Bounds on the lowest ²A₁ and ⁴B₂ levels of BH₃⁵⁺ (square, R = 1.25 bohr)

Three electrons move in the continuum around fixed nuclei: B, H(1), H(2) and H(3) go round a square of side R, where R = 1.25. In atomic units Ĥ = h₁ + h₂ + h₃ + 1/r₁₂ + 1/r₁₃ + 1/r₂₃, with h = −∇²/2 − 5/r_B − 1/r_H(1) − 1/r_H(2) − 1/r_H(3). Energies omit the nuclear repulsion, 2·1/1.25 + 2·5/1.25 + 1/1.768 + 5/1.768 ≈ 12.994. The point group is C2v, with B at (0, 0, 0.44), H(1) at (0, 0.88, −0.44), H(2) at (0, 0, −1.33) and H(3) at (0, −0.88, −0.44). In each of the sectors ²A₁ (totally symmetric) and ⁴B₂ (transforming like y), the levels are E₀ ≤ E₁ ≤ …, with each multiplet counted once. Enclose E₀.

Bounds are rounded outwards (lower ones and ρ down, upper ones up). Percentage gaps come from the printed numbers.

The simplest bound unites the centres. With the hydrogen-like g_A = −∇²/2 − 8/r_A, h = (5/8)g_B + (1/8)g_H(1) + (1/8)g_H(2) + (1/8)g_H(3), so dropping the repulsion and filling each g's shells gives at least −72 for doublets (1s² 2s) and −48 for quartets (1s 2s 2p). The states of h below −1.55 are counted by the eigenvalues above 1 of its Birman–Schwinger kernel. Expanding that in 2024 Sturmians, with a bound on the rest, shows that eigenvalue number 30 is at most 0.984, so there are only 29: 12×a₁ + 7×b₂ + 7×b₁ + 3×a₂. Gaussian orbitals |i⟩ approximate those, and 4×a₁ + 2×b₂ + 2×b₁ more allow for correlation. Bounds on their residuals prove h ≥ Σ eᵢ|i⟩⟨i| − 1.55(1 − P), where P projects on all 37. These are the main ones used below, with their radius about the centre of charge, their mean inverse distance from each kind of centre (which shows where they sit) and their e:

orbital | √⟨r²⟩ | ⟨1/r_B⟩ | ⟨1/r_H(1)⟩ | ⟨1/r_H(2)⟩ | e
1a₁ | 0.555 | 5.00 | 0.80 | 0.57 | −14.676
2a₁ | 0.954 | 1.21 | 1.11 | 0.95 | −6.082
1b₂ | 1.05 | 1.22 | 1.02 | 0.62 | −5.483
1b₁ | 1.06 | 1.31 | 0.74 | 0.57 | −5.098
3a₁ | 1.4 | 1.33 | 0.61 | 0.44 | −4.712
4a₁ | 1.5 | 0.83 | 0.77 | 1.39 | −3.875
2b₂ | 1.5 | 0.88 | 0.94 | 0.69 | −3.631
5a₁ | 1.7 | 0.76 | 0.81 | 0.57 | −3.181
1a₂ | 1.7 | 0.69 | 0.65 | 0.51 | −3.000

Without repulsion a configuration has its bare energy, the sum of its e. Bazley's projection restores part of the repulsion: by Cauchy–Schwarz, 1/r₁₂ is at least the operator that is (Q r₁₂ Q)⁻¹ on a set Q of orbital pairs and 0 elsewhere. One use of it is to split Ĥ into pairs, as half the sum of hᵢ + hⱼ + 2/rᵢⱼ. Each term is then above −18.929 (³A₁) as a triplet and −24.159 (¹A₁) as a singlet. That gives (3/4)(−18.929 − 24.159) ≥ −32.316 for doublets, which have on average 3/2 pairs of each kind, and (3/2)(−18.929) ≥ −28.394 for quartets, whose three pairs are all triplets. With the three projected repulsions kept together, a state with an electron outside P is only known to lie above the other two electrons' bound plus that electron's −1.55. That is a ceiling on the bounds, at −26.670 − 1.55 = −28.220 for doublets and −19.802 − 1.55 = −21.352 for quartets. With all pairs in Q, the sectors with the lowest bounds are:

sector | lowest configuration | bare | configurations | E₀ ≥
²A₁ | (1a₁)² 2a₁ | −14.676 − 14.676 − 6.082 = −35.434 | 4582 | −30.886
²B₂ | (1a₁)² 1b₂ | −14.676 − 14.676 − 5.483 = −34.835 | 4218 | −30.175
²B₁ | (1a₁)² 1b₁ | −14.676 − 14.676 − 5.098 = −34.450 | 4218 | −29.688
²A₂ | (1a₁)² 1a₂ | −14.676 − 14.676 − 3.000 = −32.352 | 3854 | −28.469
⁴B₂ | 1a₁ 2a₁ 1b₂ | −14.676 − 6.082 − 5.483 = −26.241 | 1947 | −23.576
⁴B₁ | 1a₁ 2a₁ 1b₁ | −14.676 − 6.082 − 5.098 = −25.856 | 1947 | −23.126
⁴A₁ | 1a₁ 2a₁ 3a₁ | −14.676 − 6.082 − 4.712 = −25.470 | 2003 | −22.932
⁴A₂ | 1a₁ 1b₂ 1b₁ | −14.676 − 5.483 − 5.098 = −25.257 | 1873 | −22.425

The next bare energies in ²A₁ are (1a₁)² 3a₁ at −34.064, (1a₁)² 4a₁ at −33.227 and (1a₁)² 5a₁ at −32.533. The next bare energies in ⁴B₂ are 1a₁ 1b₂ 3a₁ at −24.871, 1a₁ 2a₁ 2b₂ at −24.389 and 1a₁ 1b₂ 4a₁ at −24.034. With Q limited to pairs of the lowest orbitals (57 s in all), the ceiling and the first two levels' bounds are:

orbitals | ²A₁ ceiling | E₀ ≥ | E₁ ≥ | ⁴B₂ ceiling | E₀ ≥ | E₁ ≥
2 | −28.587 | −31.750 | −31.369 | −21.710 | −25.380 | −24.873
3 | −28.585 | −31.748 | −31.366 | −21.446 | −23.942 | −23.776
4 | −28.582 | −31.745 | −31.362 | −21.446 | −23.942 | −23.776
6 | −28.534 | −31.286 | −30.166 | −21.412 | −23.748 | −23.494
9 | −28.525 | −31.266 | −29.903 | −21.404 | −23.710 | −22.595
13 | −28.519 | −31.249 | −29.856 | −21.398 | −23.678 | −22.358
29 | −28.498 | −31.215 | −29.807 | −21.388 | −23.654 | −22.320
33 | −28.430 | −31.128 | −29.705 | −21.373 | −23.629 | −22.285
37 | −28.220 | −30.886 | −29.465 | −21.352 | −23.576 | −22.229

For a normalized ψ of K symmetrized correlated Gaussians, λ = ⟨Ĥ⟩ is an upper bound and r = (Ĥ − λ)ψ is the residual. If λ < ρ ≤ E₁, then (Ĥ − E₀)(Ĥ − ρ) ≥ 0, which gives Temple's E₀ ≥ λ − ‖r‖²/(ρ − λ). Even with half its kinetic energy, h is certified to stay above −30. So with T the electrons' kinetic energy and any s > 0, Ĥ + c ≥ (T + s)/2 for c = 90 + s/2. Dividing the product by Ĥ + c discounts the residual's short wavelengths, and gives the weighted bound E₀ ≥ λ − μ(ρ + c)/(ρ − λ) for a certified μ ≥ 2⟨r|(T + s)⁻¹|r⟩. Both norms are rounded up far enough to cover the rounding of λ.

²A₁ has ρ = −29.465, s = 20 and c = 100:

K | λ | ‖r‖² | μ | Temple's bound | weighted bound | seconds
2 | −29.922 | 305 | 1.14 | −697.4 | −205.874 | 0.2
4 | −30.312 | 211 | 0.345 | −279.5 | −59.043 | 0.5
8 | −30.457 | 109 | 0.128 | −140.4 | −39.559 | 1.0
16 | −30.522 | 71.5 | 0.0639 | −98.2 | −34.787 | 2.8
32 | −30.551 | 49.4 | 0.0200 | −76.1 | −31.850 | 9.3
64 | −30.561 | 26.8 | 0.00508 | −55.1 | −30.888 | 30
128 | −30.5632 | 15.2 | 0.000998 | −44.5 | −30.6273 | 110

In the last row ρ − λ = 1.0982, so the weighted bound subtracts 0.000998·70.535/1.0982 ≤ 0.0641.

⁴B₂ has ρ = −22.229, s = 20 and c = 100:

K | λ | ‖r‖² | μ | Temple's bound | weighted bound | seconds
2 | −22.856 | 188 | 0.865 | −322.7 | −130.148 | 0.1
4 | −23.218 | 137 | 0.322 | −161.8 | −48.539 | 0.3
8 | −23.399 | 84.1 | 0.142 | −95.3 | −32.838 | 0.9
16 | −23.478 | 66.3 | 0.0699 | −76.6 | −27.831 | 2.5
32 | −23.512 | 36.9 | 0.0225 | −52.3 | −24.876 | 7.9
64 | −23.524 | 21.7 | 0.00778 | −40.3 | −23.992 | 29
128 | −23.528 | 14.1 | 0.00227 | −34.4 | −23.664 | 110

In the last row ρ − λ = 1.299, so the weighted bound subtracts 0.00227·77.771/1.299 ≤ 0.136.

Here are the lower bounds together. In brackets is each one's gap to the best upper bound, relative to the ionization energy (the ion's ground energy, from a separate trial function, less this level's upper bound: −26.378 + 30.563 = 4.185 for ²A₁) and the mean electron repulsion (2.508 for ⁴B₂).

method | ²A₁ | ⁴B₂
united centres | −72 (990%) | −48 (976%)
bare | −35.434 (116%) | −26.241 (108%)
pairs | −32.316 (42%) | −28.394 (194%)
Bazley, 37 orbitals | −30.886 (7.7%) | −23.576 (1.9%)
Temple | −44.5 (333%) | −34.4 (433%)
weighted | −30.6273 (1.5%) | −23.664 (5.4%)
E₀ ∈ | [−30.6273, −30.5632] | [−23.576, −23.528]

⁴B₂ − ²A₁ is in [6.9872, 7.0993], and the first row whose bound on ⁴B₂ proves that order is "bare". Adding at least 12.994 for the centres puts ²A₁ above −17.634, at least 4.838 above separated ground-state B³⁺ + H + H⁺ + H⁺ (at most −(5 − 5/16)² − 1/2 ≤ −22.472, by a screened 1s² trial function). Adding at least 12.994 for the centres puts ⁴B₂ above −10.582, at least 2.918 above separated ground-state B⁴⁺ + H + H + H⁺ (−25/2 − 1/2 − 1/2 = −13.5). The lowest doublet is ²A₁, as the same methods give ²B₂ ≥ −30.175, ²B₁ ≥ −29.688 and ²A₂ ≥ −28.469. The lowest quartet is ⁴B₂, as the same methods give ⁴B₁ ≥ −23.126, ⁴A₁ ≥ −22.932 and ⁴A₂ ≥ −22.425. The last trial functions have these means, which are not bounds (Σ runs over the electrons or their pairs, and equivalent centres are averaged):

state | kinetic energy | r₁₂ | Σ1/rᵢⱼ | Σ1/r_B | Σ1/r_H(1) | Σ1/r_H(2)
²A₁ | 24.017 | 1.09 | 4.500 | 10.293 | 2.686 | 2.243
⁴B₂ | 17.155 | 1.43 | 2.508 | 7.021 | 2.939 | 2.208